The order of the levels of a sum of two powers

In the continuum in three dimensions, H = −∇² + V(r) (ħ = 1, mass ½), with V(r) = r^(2/3) − 4/r^(2/3). A level's label starts with its number of radial nodes plus one. In what order do the lowest levels come, and how short a proof does each step have?

Bounds are rounded outwards (lower ones down, upper ones up), and each staircase's heights away from the curve that it bounds, sometimes with an extra margin. Gaps between levels come from the printed numbers.

At a fixed energy ε, w = √r times the radial function obeys w″ = Qw in the variable ln r, with Q = (ℓ + ½)² + r²(V − ε). By Sturm's theorem its zeros count the sector's levels below ε, and raising Q can only remove zeros. So a staircase above Q can prove that one level is below ε, and a staircase below Q that the next is above. The table lists consecutive levels from a validated integration, with the running number of states, not counting spin. It then gives the uncertified kinetic energy, the gap to the next level, between the middles of their intervals and relative to the lower one's kinetic energy, a separating ε, and the fewest steps found for the two staircases, with at most 60 each and round radii.

level | E between | states | ⟨T⟩ | gap | ε | steps
1s | −1.806 and −1.805 | 1 | 1.89 | 108% | −0.4 | 5 + 3
1p | 0.232 and 0.233 | 4 | 1.44 | 31% | 0.4 | 16 + 15
2s | 0.678 and 0.679 | 5 | 1.49 | 41% | 1.1 | 12 + 6
1d | 1.283 and 1.284 | 10 | 1.37 | 25% | 1.39 | 17 + 12
2p | 1.628 and 1.629 | 13 | 1.43 | 23% | 1.8 | 21 + 36
3s | 1.9540 and 1.9541 | 14 | 1.49 | 4.7% | – | none found
1f | 2.0240 and 2.0241 | 21 | 1.38 | 21% | 2.11 | 17 + 11
2d | 2.316 and 2.317 | 26 | 1.44 | 20% | 2.4 | 34 + 18
3p | 2.600 and 2.601 | 29 | 1.50 | – | – | –

Two of these pairs of staircases are written out below. On a step of height ±k², let a be k times its length in ln r. Then y = w′/w becomes k(y + k tanh a)/(k + y tanh a) for +k², and k(y − k tan a)/(k + y tan a) for −k². A finite first step starts w at y = k, and the last step adds a zero if it's entered with y < −k. A wall is an infinitely high step, which starts w at zero or ends the count. Each row gives the radius where a step ends, its height (proved in interval arithmetic), a, the new y and the zeros so far. The proof itself uses unrounded a and y.

For 1d < 1.39, Q = 6.25 − 4r^(4/3) − 1.39r² + r^(8/3), and a staircase above Q must give at least one zero:
r | height | a | y | zeros
0.75 | 6.26 | – | 2.502 | 0
1.05 | 3.21 | 0.6028 | 1.978 | 0
1.25 | 1.59 | 0.2199 | 1.681 | 0
1.45 | 0.51 | 0.1060 | 1.407 | 0
1.65 | −0.54 | 0.09495 | 1.130 | 0
1.85 | −1.53 | 0.1415 | 0.8443 | 0
2.05 | −2.43 | 0.1600 | 0.5451 | 0
2.25 | −3.22 | 0.1670 | 0.2307 | 0
2.45 | −3.88 | 0.1677 | −0.1009 | 0
3.3 | −4.39 | 0.6240 | −1.667 | 0
3.6 | −3.39 | 0.1602 | −2.302 | 0
3.9 | −1.76 | 0.1062 | −2.997 | 0
4.3 | 1.48 | 0.1188 | −4.026 | 0
4.8 | 7.4 | 0.2992 | −5.677 | 0
5.5 | 19.63 | 0.6031 | −10.64 | 0
7.4 | 80.4 | 2.661 | 10.06 | 1
∞ | wall | – | – | 1

For 2p > 1.39, Q = 2.25 − 4r^(4/3) − 1.39r² + r^(8/3), and a staircase below Q must give at most one zero:
r | height | a | y | zeros
0.41 | 0.89 | – | 0.9434 | 0
0.6 | −0.02 | 0.05385 | 0.6883 | 0
0.77 | −0.9 | 0.2367 | 0.3911 | 0
0.96 | −1.93 | 0.3064 | −0.04447 | 0
1.15 | −2.96 | 0.3107 | −0.6019 | 0
1.4 | −4.29 | 0.4074 | −1.710 | 0
1.7 | −5.77 | 0.4664 | −4.551 | 0
3.9 | −8.88 | 2.474 | −1.000 | 1
4.5 | −5.77 | 0.3437 | −2.186 | 1
5.3 | −0.43 | 0.1073 | −3.520 | 1
6.8 | 11.63 | 0.8499 | −4.059 | 1
∞ | 52.41 | – | k ≈ 7.239 | 1

For 1f < 2.11, Q = 12.25 − 4r^(4/3) − 2.11r² + r^(8/3), and a staircase above Q must give at least one zero:
r | height | a | y | zeros
1.2 | 12.26 | – | 3.501 | 0
1.6 | 5.74 | 0.6892 | 2.633 | 0
1.9 | 2.87 | 0.2911 | 2.162 | 0
2.15 | 0.76 | 0.1078 | 1.781 | 0
2.4 | −0.9 | 0.1044 | 1.405 | 0
2.6 | −2.43 | 0.1248 | 1.087 | 0
2.85 | −3.53 | 0.1725 | 0.6901 | 0
3.1 | −4.72 | 0.1827 | 0.2727 | 0
3.4 | −5.67 | 0.2200 | −0.2532 | 0
4.1 | −6.4 | 0.4736 | −1.634 | 0
4.5 | −4.99 | 0.2079 | −2.489 | 0
4.9 | −2.43 | 0.1327 | −3.428 | 0
5.3 | 1.41 | 0.09318 | −4.533 | 0
5.8 | 8.19 | 0.2580 | −6.350 | 0
6.6 | 24.09 | 0.6342 | −13.12 | 0
8.5 | 91.34 | 2.418 | 10.58 | 1
∞ | wall | – | – | 1

For 2d > 2.11, Q = 6.25 − 4r^(4/3) − 2.11r² + r^(8/3), and a staircase below Q must give at most one zero:
r | height | a | y | zeros
0.9 | 1.8 | – | 1.342 | 0
1.2 | −0.3 | 0.1576 | 0.9031 | 0
1.4 | −1.7 | 0.2010 | 0.5586 | 0
1.65 | −3.5 | 0.3074 | −0.03219 | 0
1.95 | −5.6 | 0.3953 | −1.025 | 0
2.35 | −8.2 | 0.5343 | −3.451 | 0
4.8 | −12.8 | 2.555 | −0.6548 | 1
5.5 | −9.2 | 0.4129 | −2.191 | 1
6.3 | −2.2 | 0.2014 | −3.571 | 1
7.7 | 11.3 | 0.6746 | −4.245 | 1
∞ | 51.5 | – | k ≈ 7.176 | 1